Testing six moments of three qubits

X, Y, Z are Pauli matrices. Does any state have these means?
  (a) ⟨X₂⟩ = 0, ⟨X₂X₃⟩ = −0.4, ⟨Y₂Y₃⟩ = −0.4, ⟨Z₁Z₂⟩ = 0.2, ⟨Z₂Z₃⟩ = −0.2, ⟨Z₁Z₂X₃⟩ = −0.4
  (b) ⟨X₂⟩ = −0.4, ⟨X₂X₃⟩ = 0.3, ⟨Y₂Y₃⟩ = 0.8, ⟨Z₁Z₂⟩ = 0.6, ⟨Z₂Z₃⟩ = −0.3, ⟨Z₁Z₂X₃⟩ = 0.5
  (c) ⟨X₂⟩ = 0.5, ⟨X₂X₃⟩ = −0.6, ⟨Y₂Y₃⟩ = −0.4, ⟨Z₁Z₂⟩ = 0.6, ⟨Z₂Z₃⟩ = −0.4, ⟨Z₁Z₂X₃⟩ = 0.3
  (d) ⟨X₂⟩ = −0.9, ⟨X₂X₃⟩ = 0.7, ⟨Y₂Y₃⟩ = 0.7, ⟨Z₁Z₂⟩ = 0.3, ⟨Z₂Z₃⟩ = −0.4, ⟨Z₁Z₂X₃⟩ = 0.1

(a) For A = x₁ + x₂·Z₁Z₂ + x₃·iZ₁Y₂ + x₄·X₂X₃ + x₅·Y₂Y₃ with real x, every state has ⟨A†A⟩ = xᵀMx ≥ 0. Here Mᵢⱼ is the real part of ⟨Oᵢ†Oⱼ⟩, for the operators O in A:
  M₁₁ = 1; M₁₂ = ⟨Z₁Z₂⟩; M₁₃ = 0; M₁₄ = ⟨X₂X₃⟩; M₁₅ = ⟨Y₂Y₃⟩
  M₂₂ = 1; M₂₃ = ⟨X₂⟩; M₂₄ = 0; M₂₅ = 0
  M₃₃ = 1; M₃₄ = −⟨Z₁Z₂X₃⟩; M₃₅ = 0
  M₄₄ = 1; M₄₅ = −⟨Z₂Z₃⟩
  M₅₅ = 1
With the given numbers, M = [[1, 0.2, 0, −0.4, −0.4], [0.2, 1, 0, 0, 0], [0, 0, 1, 0.4, 0], [−0.4, 0, 0.4, 1, 0.2], [−0.4, 0, 0, 0.2, 1]]. No principal 2 × 2 minor is negative. Completing squares,
  5xᵀMx = (1/5)(x₁ + 5x₂)² + (1/5)(5x₃ + 2x₄)² + (1/5)(−2x₁ + x₄ + 5x₅)² + (4/25)(5x₁ − 2x₄)² + (84/25)x₄².

No square has a negative coefficient, which proves nothing by itself. But the means are those of |↑↑↑⟩ + |↑↓↑⟩ − |↑↓↓⟩ + |↓↑↑⟩ + |↓↑↓⟩ − 2|↓↓↑⟩ + |↓↓↓⟩ (with Z = 1 on ↑), of squared norm 10.

(b) With the given numbers, M = [[1, 0.6, 0, 0.3, 0.8], [0.6, 1, −0.4, 0, 0], [0, −0.4, 1, −0.5, 0], [0.3, 0, −0.5, 1, 0.3], [0.8, 0, 0, 0.3, 1]]. Completing squares,
  10xᵀMx = (2/5)(3x₁ + 5x₂ − 2x₃)² + (1/10)(8x₁ + 3x₄ + 10x₅)² + (1/210)(12x₁ + 42x₃ − 25x₄)² + (1/67515)(213x₁ + 643x₄)² − (873/643)x₁².

The squared forms are independent, so a negative coefficient makes xᵀMx negative for some x, and no state has these means. For example, A = 3 − 2Z₁Z₂ − iZ₁Y₂ − X₂X₃ − 2Y₂Y₃ demands 19 − 12⟨Z₁Z₂⟩ − 6⟨X₂X₃⟩ − 12⟨Y₂Y₃⟩ + 4⟨X₂⟩ − 2⟨Z₁Z₂X₃⟩ − 4⟨Z₂Z₃⟩ ≥ 0, but 19 − 12·0.6 − 6·0.3 − 12·0.8 + 4·(−0.4) − 2·0.5 − 4·(−0.3) = −1.

(c) With the given numbers, M = [[1, 0.6, 0, −0.6, −0.4], [0.6, 1, 0.5, 0, 0], [0, 0.5, 1, −0.3, 0], [−0.6, 0, −0.3, 1, 0.4], [−0.4, 0, 0, 0.4, 1]]. Completing squares,
  10xᵀMx = (2/5)(−2x₁ + 2x₄ + 5x₅)² + (1/10)(6x₁ + 10x₂ + 5x₃)² + (3/10)(−2x₁ + 5x₃ − 2x₄)² + (2/45)(9x₁ − 14x₄)² − (68/45)x₄².

No state has these means: A = 3 − 3Z₁Z₂ + 2iZ₁Y₂ + 2X₂X₃ demands 26 − 18⟨Z₁Z₂⟩ + 12⟨X₂X₃⟩ − 12⟨X₂⟩ − 8⟨Z₁Z₂X₃⟩ ≥ 0, but 26 − 18·0.6 + 12·(−0.6) − 12·0.5 − 8·0.3 = −0.4.

(d) With the given numbers, M = [[1, 0.3, 0, 0.7, 0.7], [0.3, 1, −0.9, 0, 0], [0, −0.9, 1, −0.1, 0], [0.7, 0, −0.1, 1, 0.4], [0.7, 0, 0, 0.4, 1]]. Completing squares,
  10xᵀMx = (1/10)(3x₁ + 10x₂ − 9x₃)² + (1/10)(7x₁ + 4x₄ + 10x₅)² + (3/140)(14x₁ + 9x₃ + 14x₄)² + (1/3220)(23x₃ − 518x₄)² − (1820/23)x₄².

No state has these means: A = 2 − 2Z₁Z₂ − 2iZ₁Y₂ − X₂X₃ − Y₂Y₃ demands 14 − 8⟨Z₁Z₂⟩ − 4⟨X₂X₃⟩ − 4⟨Y₂Y₃⟩ + 8⟨X₂⟩ − 4⟨Z₁Z₂X₃⟩ − 2⟨Z₂Z₃⟩ ≥ 0, but 14 − 8·0.3 − 4·0.7 − 4·0.7 + 8·(−0.9) − 4·0.1 − 2·(−0.4) = −0.8.